One electron on the bare nuclei of C₂H₄ClF (SMILES FCCCl)

The 8 nuclei of C₂H₄ClF are fixed by this idealized Z-matrix, in bohr and degrees:
F1
C2 F1 2.55
C3 C2 2.85 F1 109
Cl4 C3 3.35 C2 111 F1 180
H5 C2 2.05 F1 108 C3 120
H6 C2 2.05 F1 108 C3 −120
H7 C3 2.05 C2 111 F1 60
H8 C3 2.05 C2 111 F1 −60
One nonrelativistic electron in ℝ³ has H = −½Δ − Σ Zᵢ/rᵢ in atomic units. We enclose the deepest levels of this ion, C₂H₄ClF⁴¹⁺.

Bounds are rounded outwards (lower ones down, upper ones up). Percentages come from the printed numbers.

Near a nucleus Z, the other 7 attract by Φ + U₁ + U₂ + …, where the multipole Uₗ has the angular mean square (Mₗrˡ)²/(2l+1), so M₁ is the field. Its 1s level should be near e = −Z²/2 − Φ. Distances are shown rounded, but all sums use them unrounded.
F1: Φ = 6/2.55 + 6/4.40 + 17/7.38 + 2×1/3.73 + 2×1/4.93 ≈ 6.961, so e ≈ −47.461. The fields, 0.92 from C2, 0.31 from Cl4, 0.31 from C3, 0.072 from H5 and 3 more, combine to M₁ = 1.66; M₂ = 0.457 and M₃ = 0.149.
Cl4: Φ = 9/7.38 + 6/5.12 + 6/3.35 + 2×1/5.52 + 2×1/4.43 ≈ 4.996, so e ≈ −149.496. The fields, 0.53 from C3, 0.23 from C2, 0.17 from F1, 0.051 from H7 and 3 more, combine to M₁ = 1.04; M₂ = 0.229 and M₃ = 0.055.

Cutting space into disjoint balls and their exterior, with Neumann conditions, lowers every level. For a nucleus alone in a ball of radius d, the slopes of hydrogen's regular s and p solutions at Zd give floors, in units of Z²: Cl (d = 0.9) has its first two levels above −0.501×289 and −0.126×289; F (d = 1.2) has its first two levels above −0.501×81 and −0.136×81; C (d = 0.7) has no level under −0.522×36; H (d = 0.6) has no level under −2.557. In Cl4's ball the others attract by at most Σ Z/(distance − 0.9) ≈ 9/6.48 + 6/4.22 + 6/2.45 + 2×1/4.62 + 2×1/3.53, which rounds up to 6.3. The exterior's potential is harmonic, so it is lowest on some ball's surface. For each ball, here are that attraction, the floors under its first two levels, and the floor under the potential on its surface.
ball | others | first | second | surface
F1 | 10.4 | −51.0 | −21.5 | −17.9
C2 | 13.6 | −32.4 | – | −22.2
C3 | 13.8 | −32.6 | – | −22.4
Cl4 | 6.3 | −151.1 | −42.8 | −25.2
H7 (the worst H) | 13.2 | −15.8 | – | −14.9
So at most 2 levels lie under ρ = −42.8, set by Cl4's second level, and the ground energy is at least −151.1, against −882 for the united atom. The balls tried give no ρ a full hartree above the 1s levels of C, so those aren't enclosed.

With that count, Temple's lower bound lies about σ²/(−42.8 − e) under the energy of a trial function with variance σ². A plain 1s has σ² ≈ M₁²/Z² + 9M₂²/2Z⁴ + 45M₃²/Z⁶. The factor 1 + Σ Uₗ(1/(lZ²) + r/((l+1)Z)), over l ≤ L, cancels those multipoles and gains about 9M₁²/4Z⁴ + 15M₂²/2Z⁶ + 525M₃²/8Z⁸.
F1: σ² ≈ 1.66²/81 + 0.457²/1458 + 0.149²/11810 ≈ 0.034, and with every remainder bounded it is at most 0.035, costing 0.035/4.66 = 0.0075. Polarizing gains 0.00094 + 2.9×10⁻⁶ + 3.4×10⁻⁸, and leaves σ² ≤ 0.00020, 9.5×10⁻⁶, 6.9×10⁻⁶ for L = 1, 2, 3.
Cl4: σ² ≈ 1.04²/289 + 0.229²/18560 + 0.055²/536390 ≈ 0.0037, and with every remainder bounded it is at most 0.0038, costing 0.0038/107 = 3.6×10⁻⁵. Polarizing gains 2.9×10⁻⁵ + 1.6×10⁻⁸ + 2.8×10⁻¹¹, and leaves σ² ≤ 3.1×10⁻⁶, 1.3×10⁻⁸, 6.2×10⁻⁹ for L = 1, 2, 3.

Lehmann's method treats the 2 functions together: if (H−λ)(H−ρ) is negative on the span of m of them, m levels lie between λ and ρ. Terms between sites are bounded by Cauchy–Schwarz. This and Ritz's upper bounds take 0.2 s of interval arithmetic. The table has each level's enclosure without polarization, its widths before rounding as L grows, and the best enclosure.
level | near | L=0 | widths at L=1, 2, 3 | best | width/Φ
1 | Cl4 | [−149.496319, −149.496282] | 3×10⁻⁸, 1×10⁻¹⁰, 6×10⁻¹¹ | [−149.496312062, −149.496312061] | 2×10⁻⁸%
2 | F1 | [−47.4679, −47.4605] | 4×10⁻⁵, 2×10⁻⁶, 1×10⁻⁶ | [−47.461492, −47.461490] | 3×10⁻⁵%

To more digits F1's e is in [−47.4605420, −47.4605419], so level 2 lies between 0.000948 and 0.000951 below it. The balls' −151.1 was 1.1% too low.